Barta's bound for the XY model on an 11-site fragment of the triangular lattice

For 11 spins 1/2, H = Σ (−SᵢˣSⱼˣ − SᵢʸSⱼʸ) over 17 bonds: the path 3–4–…–8, 1–3, 1–4, 2–7, 2–8, 4–9, 5–9, 5–10, 6–10, 6–11, 7–11, 9–10, 10–11. Bound the lowest energy E with total Sᶻ = 1/2, and the step from E to the lowest energy with Sᶻ = 3/2.

Bounds are rounded outwards (lower ones down, upper ones up) unless marked “about”, and the stars' minima are rounded down. Errors and the step's range come from the printed bounds.

Every exchange element is −1/2, though the graph has odd loops, so E ≥ min Hψ/ψ for any ψ > 0 on the 462 configurations with 5 spins down. If a counts antiparallel bonds, ψ = 1 has Hψ/ψ = −0.5a. As a is at most 12 and averages 17×2×5×6/(11×10) = 102/11, −6 ≤ E ≤ −4.636.

Take ψ = tᵃ with t = 1.11. Exchanging an antiparallel bond's spins adds −½t^(the change in a) to the diagonal energy. The worst configuration at each a:
a | configurations | down spins of the worst | Hψ/ψ
12 | 34 | {1,2,4,6,10} | −½(4 + 4t⁻¹ + 4t⁻²) ≥ −5.426
11 | 98 | {1,2,6,9,10} | −½(2t + 6 + 2t⁻¹ + t⁻²) ≥ −5.417
10 | 108 | {1,2,5,6,10} | −½(2t² + 4t + 4) ≥ −5.453
9 | 86 | {2,4,5,7,9} | −½(t³ + 4t² + t + 2 + t⁻²) ≥ −5.109
8 | 49 | {1,3,5,6,10} | −½(t⁴ + 4t + 3) ≥ −4.480
7 | 54 | {2,4,5,8,9} | −½(t⁴ + t³ + 5t²) ≥ −4.524
6 | 16 | {4,5,9,10,11} | −½(t³ + 4t² + t⁻¹) ≥ −3.599
5 | 12 | {4,5,6,9,10} | −½(t⁴ + t³ + 2t² + t) ≥ −3.230
4 | 3 | {5,6,9,10,11} | −½(2t⁴ + 2t³) ≥ −2.886
3 | 2 | {1,3,4,5,9} | −½(t⁴ + t³ + t²) ≥ −2.059
So E ≥ −5.453. Raising t worsens the row a = 10, and lowering it a = 12. Numerically, those values of a hold 28% and 19% of the true state's weight.

For comparison, a star of d bonds with Sᶻ = m has its lowest level at −Δ/4 − ½√((d+1)²/4 + (Δ² − 1)m²) if |m| ≤ (d − 1)/2, where Δ = 0 is the zz coupling. Its polarized states, at Δd/4, lie higher. H is half the sum of the stars of 2, 3 and 4 bonds around every site, with the minima −½√(1.5² − 1×0.5²), −4/4 and −½√(2.5² − 1×0.5²), so E ≥ ½(−4×0.708 − 2×1 − 5×1.225) = −5.4785.

The eigenvector certifies −5.06205 ≤ E ≤ −5.06204. Barta's and Rayleigh's bounds, each optimized, with parameters counted after symmetry and errors relative to that upper end:
  tᵃ (1 parameter): −5.440 (7.5%) and −4.954 (2.1%)
  a factor per bond and site (12 parameters): −5.279 (4.3%) and −5.034 (0.55%)
  + pairs at distance 2 (18 parameters): −5.114 (1.0%) and −5.06129 (0.015%)
  + all pairs (20 parameters): −5.091 (0.57%) and −5.06166 (0.0075%)
Rayleigh's best t is about 1.238, and at its unrounded value Barta's bound is about −6.0.

With 4 spins down, such functions give [−4.796, −4.74528]. So by them alone the step lies between −4.796 + 5.06166 = 0.26566 and −4.74528 + 5.091 = 0.34572. That sector's eigenvector certifies [−4.74548, −4.74547], and the two eigenvectors narrow the difference to [0.31656, 0.31658].